Building a superpotential for the Haken exciton potential, one function at a time

In the continuum in three dimensions, H = −½∇² + V(r) in atomic units, with V(r) = −(1 + 0.5(e^(−2r) + e^(−4r)))/r. Bound the lowest level E with ℓ = 0 and with ℓ = 1 by factorizing H. Errors are relative to the binding energy.

Bounds are rounded outwards (lower ones down, upper ones up). Errors come from the printed numbers, unless stated otherwise.

For ℓ = 0 and any φ(r), let A = d/dr − 1/r + φ. On reduced radial functions H = ½A†A + L, where L = V + ½(φ′ + 2φ/r − φ²), so E ≥ inf L (Barta), as A†A ≥ 0. If the solution of Au = 0 has a finite norm and energy, it gives the upper bound ⟨L⟩. Maximizing inf L is a convex problem. Of 27 candidate terms, each step adds the one that does best and can be rounded and proved in interval arithmetic, with near ties going to the shorter formula. A few of the others, picked by rank, are compared with it, using unrounded and uncertified optima. The tables give each step's bounds, L at a few radii, and the time to round and prove the lower bound. Errors are measured from the middle of the node count's interval.

1. Alone, 1/(2 + r) leaves an error of 15%. Using e^(−0.2r) instead would make it 1.4 times as large, and using 1/√r instead would make it 7.2 times as large. With φ = 4/(2 + r), L = −1/r + 4/(r(2 + r)) − 10/(2 + r)² − 0.5e^(−2r)/r − 0.5e^(−4r)/r ≥ −0.909, tightest at r ≈ 0.59. Here u = r (2 + r)⁻⁴.
2. Adding e^(−0.5r) removes 82% of the error. That gain would be 66% as large with r/√(25 + r²), 41% with a constant and under 1% with 1/√r. With φ = 9.7/(2 + r) − 2.85e^(−0.5r), L = −1/r + 9.7/(r(2 + r)) − 2.85e^(−0.5r)/r + 0.7125e^(−0.5r) − 51.895/(2 + r)² + 27.645e^(−0.5r)/(2 + r) − 4.06125e^(−r) − 0.5e^(−2r)/r − 0.5e^(−4r)/r ≥ −0.812, tightest at r ≈ 1.1. Here u = r (2 + r)^(−9.7) exp(−5.7e^(−0.5r)).
3. Adding e^(−5r) removes 92% of the error. That gain would be about as large with r/(0.25 + r²), 92% with r e^(−2r) and 67% with a constant. With φ = 9.84/(2 + r) − 2.967e^(−0.5r) + 0.049e^(−5r), φ′ = −9.84/(2 + r)² + 1.4835e^(−0.5r) − 0.245e^(−5r) and L ≥ −0.7918, tightest at r ≈ 0.61 and 2.2.
4. Adding r e^(−4r²) removes 44% of the error. That gain would be 68% as large with r/(4 + r²). With φ = 9.8/(2 + r) − 2.944e^(−0.5r) + 0.047e^(−5r) − 0.0093r e^(−4r²), φ′ = −9.8/(2 + r)² + 1.472e^(−0.5r) − 0.235e^(−5r) + 0.0093(8r² − 1)e^(−4r²) and L ≥ −0.79107, tightest at r ≈ 0.23, 0.83 and 2.0.

A validated node count gives −0.7901512 < E < −0.7901511.
step | lower | error | upper | error | L(0.1) | L(0.43) | L(0.9) | L(1.6) | L(3) | time
1 | −0.909 | 15% | −0.742 | 6.1% | −0.665 | −0.891 | −0.875 | −0.715 | −0.467 | 40 ms
2 | −0.812 | 2.8% | −0.78985 | 0.038% | −0.607 | −0.768 | −0.810 | −0.808 | −0.784 | 70 ms
3 | −0.7918 | 0.21% | −0.790126 | 0.0032% | −0.7902 | −0.7910 | −0.7906 | −0.7898 | −0.7825 | 0.1 s
4 | −0.79107 | 0.12% | −0.790122 | 0.0037% | −0.78639 | −0.79066 | −0.79102 | −0.79022 | −0.78020 | 0.2 s

Refitting without one term multiplies the final unrounded error by 150 (1/(2 + r)), 81 (e^(−0.5r)), 18 (e^(−5r)) and 1.8 (r e^(−4r²)). At step 4 the dual optimum (uncertified), the lowest-energy distribution that these terms can't rule out, puts probabilities 0.127, 0.641 and 0.232 at r ≈ 0.203, 0.825 and 2.06. Its ⟨r⟩ ≈ 1.03 and ⟨V⟩ ≈ −1.95 compare with the true 1.03 and −1.96.

For ℓ = 1, L = V + ½(φ′ + 4φ/r − φ²).

1. Alone, 1/(5 + r) leaves an error of 24%. Using 1/√r instead would make it 1.2 times as large, and using e^(−0.2r) instead would make it 1.6 times as large. With φ = 5/(5 + r), L = −1/r + 10/(r(5 + r)) − 15/(5 + r)² − 0.5e^(−2r)/r − 0.5e^(−4r)/r ≥ −0.158, tightest at r ≈ 3.8. Here u = r² (5 + r)⁻⁵.
2. Adding r e^(−r) removes 58% of the error. That gain would be 97% as large with r/(1 + r²). With φ = 5/(5 + r) − 0.65r e^(−r), L = −1/r + 10/(r(5 + r)) − 15/(5 + r)² − 1.625e^(−r) + 0.325r e^(−r) + 3.25r e^(−r)/(5 + r) − 0.5e^(−2r)/r − 0.21125r²e^(−2r) − 0.5e^(−4r)/r ≥ −0.14, tightest at r ≈ 4.6. Here u = r² (5 + r)⁻⁵ exp(−0.65e^(−r) − 0.65r e^(−r)).
3. Adding r e^(−0.04r²) removes 76% of the error. That gain would be 75% as large with r e^(−0.5r). With φ = 7.3/(5 + r) − 1.22r e^(−r) − 0.095r e^(−0.04r²), φ′ = −7.3/(5 + r)² + 1.22(r − 1)e^(−r) + 0.0038(2r² − 25)e^(−0.04r²) and L ≥ −0.13, tightest at r ≈ 4.2 and 8.2.

A validated node count gives −0.126917 < E < −0.126916.
step | lower | error | upper | error | L(1) | L(2.7) | L(4.6) | L(7.1) | L(10) | time
1 | −0.158 | 24% | −0.1171 | 7.7% | 0.173 | −0.143 | −0.154 | −0.127 | −0.100 | 20 ms
2 | −0.14 | 10% | −0.1198 | 5.6% | −0.134 | −0.124 | −0.140 | −0.125 | −0.100 | 50 ms
3 | −0.13 | 2.4% | −0.12663 | 0.23% | −0.0959 | −0.1247 | −0.1296 | −0.1291 | −0.1260 | 0.1 s

At step 3 the dual optimum (uncertified), the lowest-energy distribution that these terms can't rule out, puts probabilities 0.106, 0.682 and 0.212 at r ≈ 1.52, 4.04 and 8.31. Its ⟨r⟩ ≈ 4.68 and ⟨V⟩ ≈ −0.266 compare with the true 4.89 and −0.259.

These factorizations alone put the excitation energy between 0.6601 and 0.6645.